Raising a lower bound with T1 and T2 operators, a few at a time: 6 electrons in 5 orbitals of pyrrolidine with its C5–H14 bond stretched to 1.30 Å

Pyrrolidine (C₄H₉N, SMILES C1CCNC1, with its heavy atoms numbered from the left), with its C5–H14 bond stretched from 1.09 to 1.30 Å. Bond lengths in Å: C1–C5 1.54. We keep 6 electrons in 5 atom-centred combinations of RHF/6-31G orbitals, and freeze the other 34. They are 1 = sp(C1→C5), 2 = sp(C5→C1), 3 = sp(C5→H14), 4 = s(H14), 5 = sp(N).

Let a_p and b_p remove an up and a down electron from orbital p, and E_pq = a_p†a_q + b_p†b_q. Then H = Σ h_pq E_pq + ½ Σ (pq|rs) (E_pq E_rs − δ_qr E_ps) is defined by these rounded integrals, with h_pq = h_qp and (pq|rs) = (qp|rs) = (rs|pq). Any others are set to zero. That can drop small repulsion integrals, apart from their mean field, which we add to h. With that and the rounding, this H is only a model of the active space. Energies are in millihartree.
h11 = −1950, h22 = −2435, h33 = −2428, h44 = −1882, h55 = −2191, h12 = −441, h13 = −54, h14 = −28, h15 = −6, h23 = −107, h24 = −47, h25 = 79, h34 = −279, h35 = −39
(11|11) = 779, (11|22) = 480, (11|33) = 358, (11|44) = 240, (11|55) = 213, (22|22) = 793, (22|33) = 632, (22|44) = 337, (22|55) = 288, (33|33) = 757, (33|44) = 437, (33|55) = 297, (44|44) = 761, (44|55) = 226, (55|55) = 738
(12|12) = 13, (13|13) = 4, (23|23) = 65, (24|24) = 4, (25|25) = 2, (34|34) = 12
(11|12) = 16, (11|13) = −20, (11|14) = −6, (11|15) = −7, (11|23) = 18, (11|24) = 10, (11|25) = 4, (11|34) = −7, (22|12) = 19, (22|13) = 3, (22|14) = −2, (22|15) = −5, (22|23) = 22, (22|24) = 15, (22|25) = 10, (22|34) = −24, (22|35) = −5, (33|12) = −5, (33|13) = 16, (33|15) = −3, (33|23) = 30, (33|24) = 6, (33|25) = 5, (33|34) = −7, (33|35) = −13, (33|45) = 2, (44|13) = 11, (44|23) = 24, (44|24) = −13, (44|34) = 12, (44|35) = −6, (55|12) = −2, (55|13) = 5, (55|15) = −2, (55|23) = −14, (55|24) = 2, (55|34) = −3, (55|35) = −3, (55|45) = 6
(12|23) = 5, (13|23) = −2, (23|24) = −5, (23|34) = 5

E₀ is the lowest energy of this finite-basis H for 6 electrons with total spin 0. ⟨H⟩ is linear in the moments γ_pq = ⟨E_pq⟩ and Γ(pq|rs) = ⟨E_pq E_rs⟩ − δ_qr γ_ps, the spin-free one- and two-electron reduced density matrices (RDMs). As H is real, we can take the state to be real, with γ_pq = γ_qp and Γ(pq|rs) = Γ(rs|pq) = Γ(qp|sr). Minimizing ⟨H⟩ over all values of the moments that meet a chosen set of necessary conditions is a semidefinite program, and gives a lower bound (the variational 2-RDM method, or bootstrap).

Our operators are the excitations E_pq, the triplet excitations M_pq = √6 b_p†a_q, the singlet pairs S_pq = b_q a_p + b_p a_q, the triplet pairs T_pq = √6 a_q a_p, the hole pairs S† and T†, and c_p = √2 a_p and c†. The square roots only clear fractions. Averaging a state over all directions of its spin leaves γ and Γ unchanged, so we always do so, for trial states too. Then γ and Γ determine the averages of our operators' products, through ⟨a_p†a_q⟩ = γ_pq/2, ⟨a_p†b_r†b_s a_q⟩ = [2Γ(pq|rs) + Γ(ps|rq)]/6 and ⟨a_p†a_r†a_s a_q⟩ = [Γ(pq|rs) − Γ(ps|rq)]/6, and the same with a and b exchanged.

The N-representability conditions that we impose are:
- Sum rules, two for the number of electrons and one for the total spin: Σ γ_pp = 6, Σ_r Γ(pq|rr) = 5γ_pq and Σ_r Γ(pr|rq) = −γ_pq.
- The square O†O has ⟨O†O⟩ ≥ 0 for every real combination O of the operators in a chosen basis, so that their moment matrix ⟨A†B⟩ is positive semidefinite. It has a block for each type of operator, and the constant 1 counts as type E. Complete blocks give the P (S, T), Q (S†, T†) and G (E, M) conditions.

For a cubic operator O, the three-body terms cancel in the anticommutator {O†, O} = O†O + OO†, which we take as its square. So ⟨{O†, O}⟩ ≥ 0 is one more condition on the same moments (Erdahl). Cubic operators in the basis get blocks of their own, with entries ⟨{A†, B}⟩. The blocks Ec and Ma hold the products E_pq c_r (spin 1/2) and M_pq a_r (spin 3/2), and if complete they give the T2 condition. Sc and Ta hold S_pq c_r (spin 1/2) and T_pq a_r (spin 3/2), and give T1. Not all are independent, as S_pq c_r + S_qr c_p + S_rp c_q = 0. As in the T2′ condition, block Ec can also take linear operators L′ and L″, through ⟨(O + L′)†(O + L′) + (O + L″)(O + L″)†⟩ ≥ 0.

This H is small enough to diagonalize, so we do that first. To make a trial state, we take the main kets of the exact lowest state, and optimize and round their amplitudes. This trial state, which we don't normalize, gives an upper bound. In its kets, pq creates the singlet pair a_p†b_q† + a_q†b_p†, and pp creates a_p†b_p†.
ψ = 500|12 34 55⟩ + 411|11 34 55⟩ + 410|22 34 55⟩ + 404|12 33 55⟩ + 367|11 33 55⟩ + 354|12 44 55⟩ + 325|22 44 55⟩ + 315|22 33 55⟩ + 271|11 44 55⟩ + 70|15 22 34⟩ − 64|11 25 34⟩ − 55|12 33 45⟩ + 55|15 22 44⟩ + 54|15 22 33⟩ − 52|11 25 33⟩ − 48|11 33 45⟩ − 45|11 25 44⟩ − 42|22 33 45⟩ + 41|12 35 44⟩ + 34|11 35 44⟩ + 34|22 35 44⟩ + 21|14 23 55⟩ − 20|14 33 55⟩ − 17|14 22 55⟩ − 14|24 33 55⟩ − 13|33 44 55⟩ − 12|11 22 55⟩ − 10|13 22 55⟩ + 6|11 22 34⟩ + 5|11 22 33⟩ + 5|11 22 44⟩ + 5|11 24 33⟩ − 5|14 22 33⟩ + 4|13 22 44⟩ − 3|11 23 44⟩ + 3|11 24 55⟩ + 3|12 33 44⟩ − 2|11 23 45⟩ + 2|11 33 44⟩ + 2|13 44 55⟩ − 2|15 24 33⟩ + 2|22 33 44⟩
Its energy is U ≈ −9055.492, and its correlation energy, counted from the determinant of its most occupied natural orbitals, is 37. The orbitals hold 1.01, 1.01, 1.06, 0.96 and 1.97 electrons, each rounded separately. By the gap we mean U minus the lower bound, and by a gain or loss a rise or fall of the lower bound. We also use E₀ to judge our progress and decide when to stop.

We start with every linear and quadratic operator in the basis. The bound is then −9056.486.

At each step we look for single operators or small groups that would rule out the current minimizer, and shortlist them, mainly by cheap estimates that use ψ. We try each candidate by solving again, and keep the one that raises the bound most per operator. Those that we show or work through are picked afterwards: the winner, and a sample that favours large gains and violations. Choices are made before rounding, and ties or very near ties are broken arbitrarily. Gains, losses and computed bounds follow from the rounded gaps, so a very small gain or loss shows as zero. Moments, matrix entries, weights and other diagnostics are each rounded from unrounded values, so they can disagree in the last digits, or show as zero when small. Numbers are computed in floating point unless they are called proved. Proved bounds are rounded outwards, and the windows between them come from the printed numbers, as do percentages. By the minimizer we mean the optimal moments, taken near their analytic centre if they aren't unique.

The dual solution is a certificate: it writes ⟨H⟩ as the bound plus nonnegative terms, such as weighted squares. A term's slack is its value in ψ, so the slacks add up to the gap and show where the bound, or ψ, falls short. In a tight certificate, an operator's square can therefore have a large weight only if the operator nearly annihilates ψ. A certificate's split into squares isn't unique, so squares that we quote in different places can come from different splits.

Step 1. The gap is 0.994. We try 9 candidates, and show 6.
Terms with most slack, taking at most one from each block: the square of E22 − 0.95 E33 + 0.91 E11 − 0.9 E44 + … with weight 95 has 0.36; the square of M22 − 0.78 M33 + 0.55 M12 − 0.53 M21 + … with weight 44 has 0.25.
The off-diagonal moments that lower the minimizer's energy most, relative to ψ, are Γ(23|32) = −0.548 (−0.542 in ψ; coefficient 65 in ⟨H⟩, counting every term with this moment), Γ(23|23) = −0.011 (−0.006 in ψ; coefficient 65 in ⟨H⟩), Γ(23|33) = 0.0070 (0.0092 in ψ; coefficient 60 in ⟨H⟩) and Γ(22|24) = 0.005 (0.009 in ψ; coefficient 30 in ⟨H⟩).
Gains from some candidates: E31c2, E32c1, E41c1, E41c2 and E42c1 → 0.001; M11a2, M21a2, M31a3 and M32a4 → 0.008; M11a2, M21a2, M31a3, M32a4 and M42a4 → 0.021; M11a3, M21a3, M22a4, M33a4 and M43a4 → 0.067; S11c3, S13c2, S14c2, S23c1 and S24c1 → 0.016; S14c3, S23c4, S24c3, S33c1 and S44c2 → 0.020.
A larger group can help where its members can't. So when progress is slow, we may also add many of a block's operators at once, and repeatedly drop those that the certificate needs least. Of the groups along the way that are small enough for one step (never over 14) and keep over 15% of the gain that the pruning starts with, we take the one that gains most per operator. Blocks that are hardly violated or lack fewer than four operators are left out. A dash means that the operators added gain too little to be worth pruning, or that pruning left no such group. In block Ec the pruning starts from only 64 of the missing operators.
block | lowest eigenvalue if complete | missing operators | gain from all | group left by pruning | its gain | per operator
Ec | −0.010 | 135 | 0.969 | – | – | –
Ma | −0.0070 | 50 | 0.931 | M21a2, M22a5, M31a3, M32a4, M43a4 | 0.321 | 0.064
Sc | −0.0079 | 50 | 0.915 | S14c2, S22c1, S22c5, S23c4, S24c1, S24c3, S25c4, S33c1, S44c1, S44c3, S44c5 | 0.615 | 0.056
We keep M21a2, M22a5, M31a3, M32a4 and M43a4.

In tables, O combines the new operators, and perhaps some already in the basis, so that its square has a negative average at the minimizer.

Steps 2 and 3, showing only what we keep:
step | gap | add | O | ⟨{O†, O}⟩ | in ψ | gain
2 | 0.673 | M42a3 | M21a2 − 0.15 M43a4 + 0.13 M22a5 − 0.1 M31a3 − 0.1 M42a3 | −0.00026 | 0.00043 | 0.038
3 | 0.635 | M12a4, M23a4, M24a5 | M23a4 + 0.12 M24a5 + 0.04 M12a4 − 0.03 M31a3 | −0.0015 | 0.0013 | 0.169

If a square averages to −v at the minimizer, forcing it up to zero should raise the bound by about kv²/2, where k is its stiffness. A new operator often gains more than that, since it allows other squares too. One extra solve gives the stiffness of every square: 1/k = gᵀ(∇²Φ)⁻¹g, where g is the gradient of that average with respect to the independent moments, and Φ = −μ Σ log det is the interior-point solver's barrier, summed over the blocks and scalar inequalities, at the central path's point with μ = gap/200.

Step 4. The gap is 0.466. We try 45 candidates, and show 10.
Terms with most slack: the square of E44 − 0.76 E22 − 0.71 E11 + 0.68 + … with weight 129 has 0.10; the square of M21a2 + 0.74 M23a4 − 0.21 M43a4 − 0.2 M31a3 + … with weight 105 has 0.07; the square of T34† − 0.94 T12† + 0.14 T24† − 0.12 T25† + … with weight 75 has 0.041.
add | lowest eigenvector of the enlarged matrix | eigenvalue −v | eigenvector's square in ψ | k | kv²/2 | gain
M11a3 | 0.9 M23a4 − 0.4 M21a2 + 0.1 M12a4 − 0.07 M11a3 + … | −0.00033 | 0.00031 | 380000 | 0.021 | 0.022
M11a5 | 0.9 M21a2 + 0.3 M23a4 − 0.2 M43a4 − 0.1 M11a5 + … | −0.000056 | 0.00031 | 3300000 | 0.005 | 0.008
M21a3 | M23a4 + 0.1 M21a2 + 0.1 M24a5 + 0.012 M21a3 + … | −0.00019 | 0.00058 | 550000 | 0.010 | 0.014
M22a3 | M23a4 + 0.1 M12a4 + 0.1 M24a5 + 0.07 M22a3 + … | −0.00048 | 0.00045 | 240000 | 0.028 | 0.031
M33a5 | 0.8 M23a4 + 0.6 M43a4 − 0.1 M31a3 − 0.08 M33a5 + … | −0.0015 | 0.00041 | 30000 | 0.034 | 0.055
M34a5 | 0.8 M23a4 + 0.5 M43a4 − 0.1 M42a3 − 0.1 M34a5 + … | −0.0015 | 0.00046 | 29000 | 0.033 | 0.051
M41a2, M42a5 | 0.7 M21a2 − 0.6 M41a2 − 0.3 M23a4 − 0.2 M43a4 + … | −0.0012 | 0.00052 | 34000 | 0.024 | 0.065
M43a5 | 0.8 M23a4 + 0.6 M43a4 − 0.1 M42a3 + 0.09 M43a5 + … | −0.0016 | 0.00036 | 27000 | 0.035 | 0.060
M44a5 | 0.8 M23a4 + 0.6 M43a4 − 0.1 M31a3 + 0.08 M44a5 + … | −0.0016 | 0.00038 | 28000 | 0.036 | 0.056
M54a5 | 0.8 M21a2 − 0.5 M23a4 − 0.2 M43a4 − 0.07 M54a5 + … | −0.00011 | 0.00041 | 560000 | 0.003 | 0.007
We keep M43a5, which takes two electrons from sp(C5→H14) and sp(N) and puts one into s(H14). To see why M43a4 and M43a5 go together, note that M43a4|12 33 45⟩ = M43a5|12 33 55⟩. These kets have amplitudes −55 and 404 in ψ, so they cancel in M43a4 + 0.14 M43a5. Its square averages to 0.0037 in ψ, against 0.026 for M43a4 alone. The new certificate has M43a5 in the square of M23a4 + 0.34 M43a4 + 0.12 M24a5 + 0.06 M43a5 + …, with weight 78, and its cross terms with M43a5 supply 3.2 of the coefficient 4 of Γ(33|45) in ⟨H⟩.

Step 5. The gap is 0.406. We try 45 candidates, and show 10.
Slack in each block or other part of the certificate, leaving out any that rounds to zero: E 0.184, M 0.034, S 0.029, S† 0.031, T† 0.042, Ma 0.086.
The minimizer has Γ(24|42) = −0.4684 (−0.4714 in ψ; coefficient 4 in ⟨H⟩). For A = M41a2, B = M41a5, C = M11a3 and D = M31a3,
⟨{A†, A}⟩ = 3γ44 + Γ(11|22) − 2Γ(11|44) − Γ(12|21) − Γ(14|41) − 2Γ(22|44) − Γ(24|42) = 0.03241
⟨{A†, B}⟩ = Γ(11|25) − Γ(12|51) − Γ(24|45) − 2Γ(25|44) = −0.2267, ⟨{B†, B}⟩ = 3γ44 − 2Γ(11|44) + Γ(11|55) − Γ(14|41) − Γ(15|51) − 2Γ(44|55) − Γ(45|54) = 1.611
⟨{A†, C}⟩ = −Γ(13|24) − 2Γ(14|23) = −0.0333, ⟨{B†, C}⟩ = −Γ(13|54) − 2Γ(14|53) = 0.000, ⟨{C†, C}⟩ = 3γ11 − 3Γ(11|11) − Γ(11|33) − 2Γ(13|31) = 1.70
⟨{A†, D}⟩ = −2Γ(23|34) − Γ(24|33) = 0.000, ⟨{B†, D}⟩ = −Γ(33|45) − 2Γ(34|53) = −0.16, ⟨{C†, D}⟩ = 3γ13 − 3Γ(11|13) − 3Γ(13|33) = −0.04, ⟨{D†, D}⟩ = 3γ33 − Γ(11|33) − 2Γ(13|31) − 3Γ(33|33) = 1.81
So O = A + 0.14B + 0.02C + 0.01D has ⟨{O†, O}⟩ = −0.00043, against 0.00053 in ψ.
Adding M11a3, M41a2 and M41a5 would give the enlarged matrix the lowest eigenvalue −0.0012, whose eigenvector's square has stiffness 58000, which suggests a gain of 0.042. They gain 0.091, and separately they gain 0.004, 0.015 and 0.017.
Other candidates:
add | eigenvector | −v | in ψ | k | kv²/2 | gain
M14a5 | M23a4 + 0.2 M43a4 + 0.1 M21a2 − 0.06 M14a5 + … | −0.00029 | 0.00023 | 330000 | 0.014 | 0.023
M31a2 | 0.9 M21a2 − 0.3 M43a4 + 0.2 M23a4 − 0.08 M31a2 + … | −0.00016 | 0.00022 | 590000 | 0.008 | 0.016
M31a5 | 0.9 M21a2 + 0.4 M23a4 − 0.2 M43a4 + 0.017 M31a5 + … | −0.00021 | 0.00030 | 430000 | 0.009 | 0.021
M33a4 | 0.9 M21a2 + 0.2 M23a4 − 0.2 M43a4 − 0.1 M33a4 + … | −0.000035 | 0.00028 | 1600000 | 0.001 | 0.003
M41a4 | 0.8 M21a2 + 0.5 M23a4 + 0.1 M22a5 + 0.08 M41a4 + … | −0.00024 | 0.00028 | 730000 | 0.021 | 0.032
M42a5 | 0.9 M21a2 + 0.3 M23a4 − 0.2 M43a4 − 0.013 M42a5 + … | −0.00014 | 0.00028 | 710000 | 0.007 | 0.015
M44a5 | 0.9 M23a4 + 0.3 M21a2 + 0.2 M43a4 + 0.04 M44a5 + … | −0.000031 | 0.00036 | 990000 | <0.001 | 0.002
M51a3 | 0.7 M21a2 + 0.6 M23a4 − 0.2 M31a3 + 0.015 M51a3 + … | −0.00022 | 0.00034 | 600000 | 0.015 | 0.026
M51a5 | 0.8 M21a2 + 0.5 M23a4 − 0.2 M31a3 − 0.09 M51a5 + … | −0.00027 | 0.00032 | 500000 | 0.018 | 0.032
We keep M41a4, which takes two electrons from sp(C1→C5) and s(H14) and puts one into s(H14). The new certificate has M41a4 in the square of M21a2 + 0.69 M23a4 − 0.14 M31a3 + 0.07 M41a4 + …, with weight 133, and its cross terms with M41a4 supply 5.0 of the coefficient 12 of Γ(34|43) in ⟨H⟩.

Step 6. The gap is 0.374. We try 42 candidates, and show 6.
For A = M41a2, B = M41a5, C = M11a3 and D = M41a4,
⟨{A†, A}⟩ = 3γ44 + Γ(11|22) − 2Γ(11|44) − Γ(12|21) − Γ(14|41) − 2Γ(22|44) − Γ(24|42) = 0.03243
⟨{A†, B}⟩ = Γ(11|25) − Γ(12|51) − Γ(24|45) − 2Γ(25|44) = −0.22665, ⟨{B†, B}⟩ = 3γ44 − 2Γ(11|44) + Γ(11|55) − Γ(14|41) − Γ(15|51) − 2Γ(44|55) − Γ(45|54) = 1.611
⟨{A†, C}⟩ = −Γ(13|24) − 2Γ(14|23) = −0.0316, ⟨{B†, C}⟩ = −Γ(13|54) − 2Γ(14|53) = −0.001, ⟨{C†, C}⟩ = 3γ11 − 3Γ(11|11) − Γ(11|33) − 2Γ(13|31) = 1.71
⟨{A†, D}⟩ = Γ(11|24) − Γ(12|41) − 3Γ(24|44) = 0.023, ⟨{B†, D}⟩ = Γ(11|45) − Γ(14|51) − 3Γ(44|45) = −0.006, ⟨{C†, D}⟩ = −Γ(13|44) − 2Γ(14|43) = 0.07, ⟨{D†, D}⟩ = 3γ44 − Γ(11|44) − 2Γ(14|41) − 3Γ(44|44) = 1.92
So O = A + 0.14B + 0.02C − 0.01D has ⟨{O†, O}⟩ = −0.00032, against 0.00052 in ψ.
Adding M11a3, M41a2 and M41a5 would give eigenvalue −0.0011 and stiffness 63000, so we expect 0.038. They gain 0.077, and separately they gain 0.009, 0.002 and 0.002.
Other candidates:
add | eigenvector | −v | in ψ | k | kv²/2 | gain
M11a3, M31a4, M41a2 | 0.6 M43a4 + 0.4 M41a2 + 0.4 M32a4 − 0.4 M31a3 + … | −0.0012 | 0.00055 | 16000 | 0.012 | 0.030
M11a4 | 0.9 M23a4 + 0.3 M43a4 + 0.1 M24a5 − 0.009 M11a4 + … | −0.00013 | 0.00018 | 900000 | 0.008 | 0.011
M12a3 | 0.9 M23a4 + 0.2 M21a2 + 0.2 M43a4 − 0.013 M12a3 + … | −0.00020 | 0.00016 | 820000 | 0.016 | 0.021
M21a3 | 0.9 M23a4 + 0.2 M43a4 + 0.2 M21a2 + 0.012 M21a3 + … | −0.00018 | 0.00017 | 840000 | 0.014 | 0.017
M41a2 | 0.9 M23a4 + 0.4 M43a4 + 0.1 M21a2 − 0.08 M41a2 + … | −0.000040 | 0.00025 | 990000 | 0.001 | 0.002
We keep M11a3, M41a2 and M41a5.

Step 7. The gap is 0.297. We try 40 candidates, and show 6.
Terms with most slack: the square of E33 − 0.78 E44 − 0.71 E34 + 0.62 E43 + … with weight 144 has 0.06; the square of M21a2 − 0.84 M41a2 + 0.61 M23a4 − 0.31 M43a4 + … with weight 68 has 0.034; the square of T34† − 0.91 T12† − 0.23 T25† − 0.14 T13† + … with weight 40 has 0.023.
add | eigenvector | −v | in ψ | k | kv²/2 | gain
M13a4, M21a4, M32a3 | 0.5 M32a4 − 0.4 M12a4 − 0.4 M13a4 − 0.3 M41a2 + … | −0.0019 | 0.00035 | 12000 | 0.022 | 0.050
M21a3 | 0.7 M23a4 + 0.6 M41a2 + 0.4 M21a2 + 0.014 M21a3 + … | −0.00025 | 0.00016 | 690000 | 0.022 | 0.026
M41a3 | 0.6 M23a4 − 0.5 M43a4 − 0.3 M32a4 + 0.05 M41a3 + … | −0.0010 | 0.00043 | 29000 | 0.015 | 0.032
M21a4 | 0.6 M23a4 − 0.5 M41a2 + 0.3 M21a2 − 0.3 M21a4 + … | −0.0010 | 0.00034 | 31000 | 0.016 | 0.032
M31a4 | 0.6 M23a4 − 0.5 M43a4 − 0.4 M32a4 − 0.06 M31a4 + … | −0.0011 | 0.00049 | 22000 | 0.013 | 0.029
M52a3 | 0.8 M23a4 + 0.5 M41a2 + 0.2 M31a3 + 0.021 M52a3 + … | −0.000079 | 0.00024 | 840000 | 0.003 | 0.005
We keep M41a3, which takes two electrons from sp(C1→C5) and sp(C5→H14) and puts one into s(H14).

Step 8. The gap is 0.265. We try 36 candidates, and show 6.
add | eigenvector | −v | in ψ | k | kv²/2 | gain
M13a4 | 0.8 M43a4 − 0.5 M13a4 + 0.2 M41a2 − 0.2 M23a4 + … | −0.00056 | 0.00022 | 22000 | 0.003 | 0.010
M14a5 | M23a4 + 0.2 M41a2 + 0.1 M21a2 − 0.05 M14a5 + … | −0.00018 | 0.00013 | 460000 | 0.007 | 0.011
M21a3 | 0.7 M23a4 + 0.5 M41a2 + 0.4 M43a4 + 0.015 M21a3 + … | −0.00024 | 0.00015 | 520000 | 0.015 | 0.022
M21a4 | 0.6 M23a4 + 0.5 M32a4 − 0.4 M12a4 − 0.3 M21a4 + … | −0.00094 | 0.00043 | 12000 | 0.005 | 0.011
M22a4 | 0.7 M23a4 + 0.5 M43a4 + 0.4 M41a2 + 0.012 M22a4 + … | −0.00021 | 0.00016 | 630000 | 0.014 | 0.020
M34a5 | 0.7 M21a2 − 0.6 M41a2 + 0.2 M43a4 − 0.05 M34a5 + … | −0.000030 | 0.00015 | 4600000 | 0.002 | 0.003
We keep M21a3, which takes two electrons from sp(C1→C5) and sp(C5→H14) and puts one into sp(C5→C1).

Step 9. The gap is 0.243. We try 36 candidates, and show 6.
add | eigenvector | −v | in ψ | k | kv²/2 | gain
M13a4 | 0.8 M43a4 − 0.5 M13a4 + 0.2 M41a2 + 0.1 M11a3 + … | −0.00054 | 0.00020 | 22000 | 0.003 | 0.009
M13a5 | 0.7 M43a4 − 0.6 M23a4 − 0.2 M12a4 + 0.03 M13a5 + … | −0.00016 | 0.00016 | 560000 | 0.007 | 0.007
M21a4 | 0.5 M23a4 + 0.5 M32a4 − 0.4 M12a4 − 0.3 M21a4 + … | −0.00091 | 0.00041 | 12000 | 0.005 | 0.009
M44a5 | 0.7 M41a2 − 0.5 M21a2 + 0.2 M31a3 − 0.1 M44a5 + … | −0.00013 | 0.00022 | 530000 | 0.004 | 0.011
M51a2 | 0.9 M21a2 + 0.3 M41a2 + 0.3 M51a2 + 0.1 M22a5 + … | −0.00016 | 0.00021 | 250000 | 0.003 | 0.010
M51a4 | 0.7 M21a2 − 0.4 M32a4 − 0.4 M42a3 − 0.07 M51a4 + … | −0.00024 | 0.00030 | 54000 | 0.002 | 0.004
We keep M44a5, which takes two electrons from s(H14) and sp(N) and puts one into s(H14). The new certificate has M44a5 in the square of M21a2 − 0.82 M41a2 − 0.19 M43a4 − 0.11 M43a5 + 0.1 M44a5 + …, with weight 87, and its cross terms with M44a5 supply −1.8 of the coefficient −6 of Γ(34|55) in ⟨H⟩.

Step 10. The gap is 0.232. We try 32 candidates, and show 8.
add | eigenvector | −v | in ψ | k | kv²/2 | gain
M12a5 | 0.7 M21a2 + 0.4 M23a4 + 0.4 M43a4 + 0.1 M12a5 + … | −0.000056 | 0.00018 | 600000 | 0.001 | 0.002
M13a4 | 0.8 M43a4 − 0.5 M13a4 + 0.3 M41a2 − 0.1 M23a4 + … | −0.00041 | 0.00016 | 22000 | 0.002 | 0.006
M13a5 | 0.7 M43a4 − 0.6 M23a4 − 0.2 M12a4 + 0.03 M13a5 + … | −0.00018 | 0.00015 | 580000 | 0.009 | 0.008
M21a4 | 0.5 M23a4 + 0.5 M32a4 − 0.4 M12a4 − 0.3 M21a4 + … | −0.00083 | 0.00031 | 13000 | 0.004 | 0.008
M32a3 | 0.8 M41a2 + 0.4 M43a4 + 0.3 M23a4 − 0.05 M32a3 + … | −0.000062 | 0.00017 | 700000 | 0.001 | 0.003
M32a5 | 0.5 M43a4 − 0.5 M23a4 − 0.3 M31a3 + 0.03 M32a5 + … | −0.000039 | 0.00028 | 320000 | <0.001 | 0.001
M52a4 | 0.7 M32a4 + 0.5 M42a3 − 0.4 M21a2 − 0.08 M52a4 + … | −0.00055 | 0.00028 | 45000 | 0.007 | 0.010
M51a2 | 0.8 M21a2 + 0.4 M41a2 + 0.3 M51a2 + 0.1 M22a5 + … | −0.00018 | 0.00020 | 230000 | 0.004 | 0.010
We keep M52a4, which takes two electrons from sp(C5→C1) and s(H14) and puts one into sp(N). The new certificate has M52a4 in the square of M32a4 + 0.65 M42a3 + 0.47 M43a4 − 0.11 M52a4 + …, with weight 20, and its cross terms with M52a4 supply −13 of the coefficient −78 of γ35 in ⟨H⟩.

Step 11. The gap is 0.222. We try 36 candidates, and show 10.
Slack by part: E 0.098, M 0.010, S 0.011, S† 0.021, T† 0.007, Ma 0.075.
Terms with most slack: the square of E33 + 0.73 E22 − 0.68 E44 − 0.68 E34 + … with weight 112 has 0.05; the square of M41a2 + 0.45 M23a4 − 0.29 M32a4 − 0.17 M42a3 + … with weight 120 has 0.039.
add | eigenvector | −v | in ψ | k | kv²/2 | gain
M12a5 | 0.7 M23a4 + 0.5 M21a2 + 0.4 M43a4 + 0.08 M12a5 + … | −0.000029 | 0.00010 | 1400000 | 0.001 | 0.001
M13a4 | 0.8 M43a4 − 0.4 M13a4 + 0.3 M41a2 − 0.2 M23a4 + … | −0.00031 | 0.00013 | 32000 | 0.002 | 0.006
M31a2 | 0.6 M32a4 + 0.4 M42a3 − 0.4 M31a2 + 0.3 M41a2 + … | −0.00037 | 0.00037 | 30000 | 0.002 | 0.003
M31a4, M32a3 | 0.6 M41a3 + 0.5 M43a4 + 0.4 M31a4 + 0.3 M21a2 + … | −0.0010 | 0.00032 | 6400 | 0.003 | 0.012
M31a4, M42a4 | 0.5 M41a3 + 0.5 M43a4 + 0.4 M31a4 + 0.3 M21a2 + … | −0.00091 | 0.00031 | 6500 | 0.003 | 0.009
M32a5 | 0.7 M32a4 + 0.4 M42a3 − 0.3 M31a3 + 0.04 M32a5 + … | −0.00013 | 0.00036 | 820000 | 0.007 | 0.005
M42a5 | 0.7 M32a4 + 0.5 M42a3 − 0.4 M41a2 − 0.08 M42a5 + … | −0.00028 | 0.00026 | 550000 | 0.022 | 0.020
M51a3 | 0.6 M41a2 + 0.4 M43a4 − 0.3 M32a4 − 0.05 M51a3 + … | −0.00011 | 0.00031 | 560000 | 0.003 | 0.006
M53a4 | 0.6 M23a4 − 0.5 M32a4 − 0.3 M42a3 − 0.3 M53a4 + … | −0.00012 | 0.00044 | 130000 | 0.001 | 0.003
M53a5 | 0.7 M23a4 − 0.5 M43a4 − 0.4 M41a2 + 0.1 M53a5 + … | −0.000076 | 0.00020 | 740000 | 0.002 | 0.003
We keep M42a5, which takes two electrons from sp(C5→C1) and sp(N) and puts one into s(H14). Note that M41a2|11 25 34⟩ = M42a5|12 34 55⟩ and M41a2|11 23 45⟩ = −M42a5|12 34 55⟩. In ψ, |11 25 34⟩, |11 23 45⟩ and |12 34 55⟩ have amplitudes −64, −2 and 500, so they cancel in M41a2 + 0.12 M42a5. Its square averages to 0.0026 in ψ, against 0.033 for M41a2 alone.

Step 12. The gap is 0.202. We try 35 candidates, and show 7.
add | eigenvector | −v | in ψ | k | kv²/2 | gain
M12a3 | 0.6 M23a4 − 0.5 M43a4 − 0.4 M41a2 − 0.1 M12a3 + … | −0.00020 | 0.00016 | 110000 | 0.002 | 0.005
M14a5 | 0.5 M23a4 − 0.5 M43a4 − 0.5 M32a4 − 0.06 M14a5 + … | −0.00016 | 0.00014 | 690000 | 0.009 | 0.008
M31a2 | 0.7 M32a4 − 0.5 M31a2 + 0.4 M42a3 − 0.3 M31a3 + … | −0.00045 | 0.00031 | 26000 | 0.003 | 0.004
M32a3 | 0.7 M32a4 − 0.5 M41a2 + 0.4 M42a3 + 0.08 M32a3 + … | −0.00023 | 0.00023 | 210000 | 0.006 | 0.011
M42a4 | 0.7 M41a2 − 0.6 M32a4 − 0.4 M42a3 + 0.09 M42a4 + … | −0.00022 | 0.00019 | 200000 | 0.005 | 0.011
M51a2 | 0.7 M21a2 + 0.5 M41a2 + 0.3 M51a2 + 0.3 M32a4 + … | −0.00028 | 0.00027 | 130000 | 0.005 | 0.013
M53a5 | 0.6 M23a4 − 0.5 M41a2 − 0.5 M43a4 + 0.1 M53a5 + … | −0.000064 | 0.00019 | 700000 | 0.001 | 0.002
We keep M51a2, which takes two electrons from sp(C1→C5) and sp(C5→C1) and puts one into sp(N).

Step 13. The gap is 0.189. We try 34 candidates, and show 7.
add | eigenvector | −v | in ψ | k | kv²/2 | gain
M11a2 | 0.7 M32a4 + 0.5 M42a3 + 0.4 M11a2 − 0.2 M41a2 + … | −0.00038 | 0.00026 | 27000 | 0.002 | 0.006
M11a4 | 0.6 M23a4 + 0.5 M21a2 − 0.4 M43a4 + 0.021 M11a4 + … | −0.000037 | 0.00013 | 1500000 | 0.001 | 0.003
M13a5 | 0.6 M43a4 − 0.6 M23a4 + 0.3 M32a4 + 0.03 M13a5 + … | −0.00019 | 0.00017 | 510000 | 0.009 | 0.007
M14a5 | 0.5 M32a4 − 0.5 M23a4 + 0.4 M43a4 + 0.06 M14a5 + … | −0.00016 | 0.00015 | 660000 | 0.008 | 0.008
M31a2 | 0.6 M32a4 − 0.5 M31a2 + 0.4 M42a3 + 0.2 M41a2 + … | −0.00042 | 0.00030 | 28000 | 0.002 | 0.004
M31a4 | 0.6 M43a4 − 0.4 M32a4 − 0.4 M42a3 + 0.2 M31a4 + … | −0.00031 | 0.00021 | 66000 | 0.003 | 0.011
M51a3 | 0.5 M41a2 − 0.5 M21a2 − 0.3 M23a4 − 0.07 M51a3 + … | −0.00017 | 0.00025 | 320000 | 0.005 | 0.008
We keep M31a4, which takes two electrons from sp(C1→C5) and s(H14) and puts one into sp(C5→H14).

Step 14. The gap is 0.178. We try 33 candidates, and show 6.
add | eigenvector | −v | in ψ | k | kv²/2 | gain
M11a2 | 0.6 M11a2 + 0.5 M32a4 − 0.4 M41a2 + 0.3 M42a3 + … | −0.00062 | 0.00019 | 30000 | 0.006 | 0.009
M22a4 | 0.7 M21a2 + 0.5 M32a4 + 0.4 M23a4 − 0.022 M22a4 + … | −0.000034 | 0.000092 | 2600000 | 0.002 | 0.003
M23a5 | 0.7 M43a4 − 0.6 M23a4 + 0.2 M21a2 − 0.03 M23a5 + … | −0.000071 | 0.00022 | 470000 | 0.001 | 0.002
M31a2 | 0.6 M41a2 + 0.5 M32a4 − 0.5 M31a2 + 0.4 M42a3 + … | −0.00042 | 0.00028 | 110000 | 0.010 | 0.011
M33a4 | 0.6 M23a4 − 0.6 M43a4 − 0.5 M33a4 + 0.1 M21a2 + … | −0.00046 | 0.00028 | 71000 | 0.008 | 0.014
M52a5 | 0.5 M43a4 + 0.5 M41a2 − 0.4 M21a2 − 0.2 M52a5 + … | −0.000047 | 0.00015 | 980000 | 0.001 | 0.003
We keep M33a4, which takes two electrons from sp(C5→H14) and s(H14) and puts one into sp(C5→H14).

Step 15. The gap is 0.164. We try 32 candidates, and show 8.
Terms with most slack: the square of E22 − 0.7 E11 − 0.69 E21 + 0.69 E12 + … with weight 191 has 0.038; the square of M41a2 − 0.55 M32a4 − 0.49 M21a2 + 0.38 M23a4 + … with weight 95 has 0.033; the square of S35† − 0.88 S34† − 0.67 S23† − 0.55 S33† + … with weight 40 has 0.013.
add | eigenvector | −v | in ψ | k | kv²/2 | gain
M13a5 | 0.6 M43a4 − 0.6 M23a4 + 0.3 M32a4 + 0.03 M13a5 + … | −0.00018 | 0.00018 | 460000 | 0.007 | 0.007
M14a5 | 0.6 M23a4 − 0.5 M32a4 − 0.4 M43a4 − 0.07 M14a5 + … | −0.00020 | 0.00015 | 410000 | 0.008 | 0.009
M21a4 | 0.7 M43a4 + 0.5 M41a2 − 0.3 M23a4 + 0.1 M21a4 + … | −0.000028 | 0.00013 | 730000 | <0.001 | 0.001
M31a2 | 0.5 M32a4 − 0.5 M31a2 − 0.3 M31a3 + 0.3 M42a3 + … | −0.00037 | 0.00030 | 67000 | 0.005 | 0.006
M32a3 | 0.6 M41a3 − 0.5 M23a4 + 0.4 M31a4 + 0.2 M32a3 + … | −0.00041 | 0.00023 | 59000 | 0.005 | 0.007
M51a3 | 0.6 M21a2 − 0.5 M41a2 + 0.3 M23a4 + 0.06 M51a3 + … | −0.00014 | 0.00018 | 380000 | 0.004 | 0.007
M51a4 | 0.6 M32a4 + 0.5 M42a3 − 0.4 M43a4 + 0.04 M51a4 + … | −0.000048 | 0.00010 | 1900000 | 0.002 | 0.004
M52a3 | 0.5 M21a2 + 0.5 M32a4 − 0.4 M41a2 − 0.04 M52a3 + … | −0.00010 | 0.00014 | 1100000 | 0.006 | 0.009
We keep M14a5, which takes two electrons from s(H14) and sp(N) and puts one into sp(C1→C5).

Steps 16 to 23, showing only what we keep:
step | gap | add | O | ⟨{O†, O}⟩ | in ψ | gain
16 | 0.155 | M52a3 | (no short one found with round coefficients and a sizeable violation) | – | – | 0.008
17 | 0.147 | M42a4 | (no short one found with round coefficients and a sizeable violation) | – | – | 0.008
18 | 0.139 | M31a2, M32a5 | (no short one found with round coefficients and a sizeable violation) | – | – | 0.010
19 | 0.129 | M11a4, M13a4 | (no short one found with round coefficients and a sizeable violation) | – | – | 0.009
20 | 0.120 | M12a3, M13a5, M51a4 | (no short one found with round coefficients and a sizeable violation) | – | – | 0.013
21 | 0.107 | M53a4 | (no short one found with round coefficients and a sizeable violation) | – | – | 0.005
22 | 0.102 | M21a4 | (no short one found with round coefficients and a sizeable violation) | – | – | 0.006
23 | 0.096 | M11a2, M12a5 | (no short one found with round coefficients and a sizeable violation) | – | – | 0.015

With 36 operators added, the bound is −9055.573 and the gap is 0.081. We stop here, because little is left to gain in this way.

To judge what completing one block would gain, we can add up kv²/2 over the negative eigenvectors that it would have at the last minimizer:
block | lowest eigenvalue | Σ kv²/2 | gain
Ec | −0.00090 | 0.077 | 0.056
Ma | −0.00022 | 0.017 | 0.018
Sc | −0.00020 | 0.010 | 0.013
Ta | 0 | 0 | 0.000
Completing every cubic block would leave a gap of 0.025.

A cheaper search takes the candidate with the highest score per operator at each step, without trying the others. Let −v be the lowest eigenvalue that the candidate's block would have at the minimizer, and s the average in ψ of that eigenvector's square. To offset the factors √6, we divide the violations in blocks Ma and Ta by 1.5 before comparing them. From the same start, each score picks up to 14 operators, and stops sooner if it finds no candidate that fits. These are its picks, and the gap after each:
By the violation v: S13c2, S14c2, S23c1 and S24c1 → 0.987; S44c1 → 0.973; S11c3 and S22c4 → 0.883; S14c3, S14c5, S44c2 and S44c3 → 0.755; S33c4 → 0.551; S45c1 → 0.488; S22c3 → 0.455.
By the relative violation v/(v + s): M11a3, M22a4, M33a4 and M43a4 → 0.973; M33a5 → 0.820; M12a3 → 0.727; M42a3 → 0.709; M52a5 → 0.675; M31a2 → 0.628; M32a5 → 0.544; M43a5 → 0.445; M12a4 → 0.434; M21a3 → 0.411; M41a4 → 0.394.
By their product v²/(v + s): S13c2, S14c2, S23c1 and S24c1 → 0.987; S11c2, S14c3 and S22c1 → 0.957; S23c4, S33c1 and S44c2 → 0.817; S33c2 → 0.745; S14c5 and S44c1 → 0.667; S12c5 → 0.601.
By the estimate kv²/2, capped at gap × v/(v + s): M11a3, M22a4, M33a4 and M43a4 → 0.973; M33a5 → 0.820; M12a3 → 0.727; M52a5 → 0.695; M31a2 → 0.641; M41a2 and M41a3 → 0.492; M31a5 → 0.416; M41a5 → 0.393; M21a3 and M42a4 → 0.336.
The search above, which also added many operators at once and pruned them, left 0.297 after 14 operators.

The sum-of-squares certificate for the conditions that we chose, rounded to rational numbers and verified in exact arithmetic, proves E₀ ≥ −9055.573. These are some of its main squares:
weight | operator | slack
96 | M21a2 − 0.53 M13a4 + 0.44 M11a2 + 0.25 M41a2 + … | 0.005
88 | M41a2 − 0.6 M33a4 + 0.18 M53a4 − 0.18 M11a2 + … | 0.006
44 | M43a4 + 0.6 M33a4 + 0.42 M11a2 + 0.4 M41a3 + … | 0.003
34 | M12a4 + 0.81 M21a4 − 0.72 M21a3 + 0.64 M11a2 + … | 0.004
27 | M13a4 − 0.74 M32a4 + 0.74 M21a3 + 0.61 M12a3 + … | 0.002
16 | M11a2 + 0.54 M41a4 + 0.52 M31a3 + 0.41 M32a4 + … | 0.002
Note that (M21a4)†|22 34 55⟩ = −(M12a4)†|11 34 55⟩. These kets have amplitudes 410 and 411 in ψ, so they cancel in the adjoint of M21a4 + M12a4. Its square averages to 0.075 in ψ, against 1.2 for M21a4 alone.
Note that M12a3|22 34 55⟩ = −M21a3|11 34 55⟩. These kets have amplitudes 410 and 411 in ψ, so they cancel in M12a3 + M21a3. Its square averages to 0.078 in ψ, against 1.2 for M12a3 alone.
Note that M31a3|12 34 55⟩ = −M41a4|12 34 55⟩ and M31a3|14 23 55⟩ = M41a4|12 34 55⟩. In ψ, |12 34 55⟩ and |14 23 55⟩ have amplitudes 500 and 21, so they cancel in M31a3 + 0.96 M41a4. Its square averages to 0.034 in ψ, against 1.8 for M31a3 alone.

With the trial state, we have proved −9055.573 ≤ E₀ ≤ −9055.491, a window of 0.082, or 0.22% of ψ's correlation energy. Our earlier diagonalization gave E₀ ≈ −9055.516, so the lower bound is off by 0.057 and the upper by 0.025.